Classical Heisenberg spins on the triangular lattice, with J₁, J₂, J₃ and J₆

The infinite triangular lattice consists of the integer points (x, y), with metric R² = x² + xy + y². Each site has a classical unit vector S in three dimensions, and H = Σ J Sᵢ·Sⱼ, counting each pair once, with couplings labelled by symmetry class.

class | R² | example | pairs per site
1 | 1 | (0,0) to (1,0) | 3
2 | 3 | (0,0) to (1,1) | 3
3 | 4 | (0,0) to (2,0) | 3
6 | 12 | (0,0) to (2,2) | 3

Bound the ground-state energy per site, E₀, for (J₁, J₂, J₃, J₆) = (−12, −2, −3, 1), (3, 1, −1, 1), (−20, 6, 3, −1) and (20, 4, 3, −5).

Decimal bounds are rounded outwards (lower ones down, upper ones up). The field that saturates the spins is rounded up, and gaps come from the printed bounds.

The Luttinger–Tisza method relaxes |S| = 1 on every site to ⟨|S|²⟩ = 1 on average. The energy is then a quadratic form in Fourier modes, so E₀ ≥ min λ(k), where λ is Λ = ½ Σ J e^(ik·r), summed over the separations r. Here k·r = ux + vy.
Λ = J₁(cos u + cos(u−v) + cos v) + J₂(cos(2u−v) + cos(u+v) + cos(u−2v)) + J₃(cos 2u + cos(2u−2v) + cos 2v) + J₆(cos(4u−2v) + cos(2u+2v) + cos(2u−4v))

Symmetric points of the zone give:
k₁ = (0°, 0°): 3J₁ + 3J₂ + 3J₃ + 3J₆
k₂ = (180°, 0°): 3J₃ + 3J₆ − J₁ − J₂
k₃ = (−120°, 120°): (6J₂ + 6J₆ − 3J₁ − 3J₃)/2

For (−12, −2, −3, 1), in terms of each class's mean C = ⟨Sᵢ·Sⱼ⟩, the energy per site is E = −36C₁ − 6C₂ − 9C₃ + 3C₆ ≥ −54. A squared sum of the spins a, b, c, … of a cluster is never negative, and averaging it over the cluster's symmetry images constrains these means. Brackets give the classes of its pairs. Elaborate squares can do better than simple ones, but are listed only where they match the best bound from λ.
On the straight row a (0,0), b (1,0), c (2,0) [ab, bc in class 1; ac in 3], ⟨|2b − a − c|²⟩ = 6 − 8C₁ + 2C₃, so L₁ = 3 − 4C₁ + C₃ ≥ 0.
On the straight row a (0,0), b (1,1), c (2,2) [ab, bc in 2; ac in 6], ⟨|2b − a − c|²⟩ = 6 − 8C₂ + 2C₆, so L₂ = 3 − 4C₂ + C₆ ≥ 0.
On (0,0), (2,0), (0,1) [ac in 1; bc in 2; ab in 3], ⟨|2a − b − c|²⟩ = 6 − 4C₁ + 2C₂ − 4C₃, so L₃ = 3 − 2C₁ + C₂ − 2C₃ ≥ 0. So E + 48 = 3L₁ + 3L₂ + 6L₃ + 12(1 − C₁) ≥ 0.
In floating point, λ = −48, 8, 39/2 at the symmetric points. The least found is −48, at k₁.
Collinear spins at azimuth k·r on the site at r, with k = (0°, 0°), all at polar angle 90° (as whenever none is given), have C = (1, 1, 1, 1) and E = −48. So E₀ = −48. Relative to the size of the upper bound, the gaps were 13% (bonds) and 0 (squares).

For (3, 1, −1, 1), E = 9C₁ + 3C₂ − 3C₃ + 3C₆ ≥ −18.
On the rhombus a (0,0), b (1,0), c (0,1), d (1,1) [ab, ac, bc, bd, cd in 1; ad in 2], ⟨|a + b + c + d|²⟩ = 4 + 10C₁ + 2C₂, so L₄ = 2 + 5C₁ + C₂ ≥ 0.
On a (1,−1), b (0,0), c (1,0), d (2,0), e (0,1), f (1,1) [ab, ac, bc, be, cd, ce, cf, df, ef in 1; ad, ae, bf, de in 2; af, bd in 3], ⟨|a + b + c + d + e + f|²⟩ = 6 + 18C₁ + 8C₂ + 4C₃, so L₅ = 3 + 9C₁ + 4C₂ + 2C₃ ≥ 0.
On the centred triangle a (2,−2), b (−2,0), c (0,0), d (0,2) [ac, bc, cd in 3; ab, ad, bd in 6], L₆ = ⟨|a + b − 2c + d|²⟩ = 7 − 12C₃ + 6C₆ ≥ 0.
On the sites of L₆, ⟨|a + b − c + d|²⟩ = 4 − 6C₃ + 6C₆, so L₇ = 2 − 3C₃ + 3C₆ ≥ 0. So E + 64/11 = (9/11)L₄ + (6/11)L₅ + (2/11)L₆ + (7/11)L₇ ≥ 0.
Here λ = 12, −4, 3 at the symmetric points. A numerical search suggests the line k = (180°, q). Along it, with t = cos 2q, λ = 2t² − t − 5, which is least at t = 1/4, where it is −41/8. The least found is −41/8, at k = (180°, 37.8°). A grid of N steps along each reciprocal period misses at most B(2π/N)²/8, where B sums bounds on Λ's second derivatives in those phases. With B = 88, the grids N = 8, 64, 8192 (refined only where needed, in interval arithmetic) have the least λ = −5, −5.11897, −5.1250, and so prove E₀ ≥ −11.8, −5.225, −5.1251.
Coplanar spins with k = (180°, 37.8°) have C = (−1/3, −0.0829, 0.4991, −0.1263) and E ≤ −5.1249. So −5.1251 ≤ E₀ ≤ −5.1249. The gaps were 251% (bonds), 14% (squares) and 0.0039% (Luttinger–Tisza, all from the grid and rounding). The lower bound used only ⟨|S|²⟩ = 1, so it holds for every mode. The uniform mode has eigenvalue 12, so at magnetization M, E ≥ −5.1251 + 17.1251M², and a field h ≥ 34.26, which adds −hM, saturates the spins.

For (−20, 6, 3, −1), E = −60C₁ + 18C₂ + 9C₃ − 3C₆ ≥ −90.
On the centred triangle a (1,−1), b (−1,0), c (0,0), d (0,1) [ac, bc, cd in 1; ab, ad, bd in 2], L₈ = ⟨|a + b − 2c + d|²⟩ = 7 − 12C₁ + 6C₂ ≥ 0.
On the sites of L₁, L₉ = ⟨|a − b + c|²⟩ = 3 − 4C₁ + 2C₃ ≥ 0.
On the rectangle a (0,−1), b (−1,0), c (1,0), d (0,1) [ab, cd in 1; ac, bd in 2; ad, bc in 3], ⟨|b + c − a − d|²⟩ = 4 − 4C₁ − 4C₂ + 4C₃, so L₁₀ = 1 − C₁ − C₂ + C₃ ≥ 0.
On a (0,−2), b (0,0), c (1,0), d (2,0), e (−1,1) [bc, be, cd in 1; ce in 2; ab, bd in 3; ac, ae, de in a further class 4, with R² = 7; ad in 6], ⟨|b + 2d − a − c − e|²⟩ = 8 − 8C₁ + 2C₂ + 2C₃ − 4C₆, so L₁₁ = 4 − 4C₁ + C₂ + C₃ − 2C₆ ≥ 0. So E + 81/2 = (15/4)L₈ + (3/4)L₉ + 6L₁₀ + (3/2)L₁₁ ≥ 0.
Here λ = −36, 20, 81/2 at the symmetric points. A numerical search suggests the line k = (q, −q). Along it, with t = cos q, λ = −64t⁶ + 120t⁴ + 48t³ − 88t² − 76t + 24, which is least at t = 0.8278. The least found is −36.2320, at k = (34.1°, −34.1°). With B = 248, the grids N = 8, 64, 8192 have the least λ = −36, −36.2310, −36.23198, and so prove E₀ ≥ −55.2, −36.53, −36.2320.
Coplanar spins with k = (34.1°, −34.1°) have C = (0.6758295, 0.1913131, 0.0061879, −0.2728241) and E ≤ −36.2319. So −36.2320 ≤ E₀ ≤ −36.2319. The gaps were 148% (bonds), 12% (squares) and 0.00028% (Luttinger–Tisza, all from the grid and rounding).

For (20, 4, 3, −5), E = 60C₁ + 12C₂ + 9C₃ − 15C₆ ≥ −96.
On a (0,0), b (1,0), c (2,0), d (0,1), e (1,1) [ab, ad, bc, bd, be, ce, de in 1; ae, cd in 2; ac in 3], ⟨|a + 2b + c + d + e|²⟩ = 8 + 22C₁ + 4C₂ + 2C₃, so L₁₂ = 4 + 11C₁ + 2C₂ + C₃ ≥ 0.
On a (0,0), b (1,0), c (2,0), d (0,1), e (1,1), f (0,2) [ab, ad, bc, bd, be, ce, de, df, ef in 1; ae, bf, cd in 2; ac, af, cf in 3], ⟨|a + b + c + d + e + f|²⟩ = 6 + 18C₁ + 6C₂ + 6C₃, so L₁₃ = 1 + 3C₁ + C₂ + C₃ ≥ 0. So E + 75/2 = (33/8)L₁₂ + (39/8)L₁₃ + (9/8)(1 − C₂) + 15(1 − C₆) ≥ 0.
Here λ = 66, −30, −75/2 at the symmetric points. The least found is −75/2, at k₃.
Coplanar spins with k = (120°, −120°) have C = (−1/2, 1, −1/2, 1) and E = −75/2. So E₀ = −75/2. The gaps were 156% (bonds) and 0 (squares).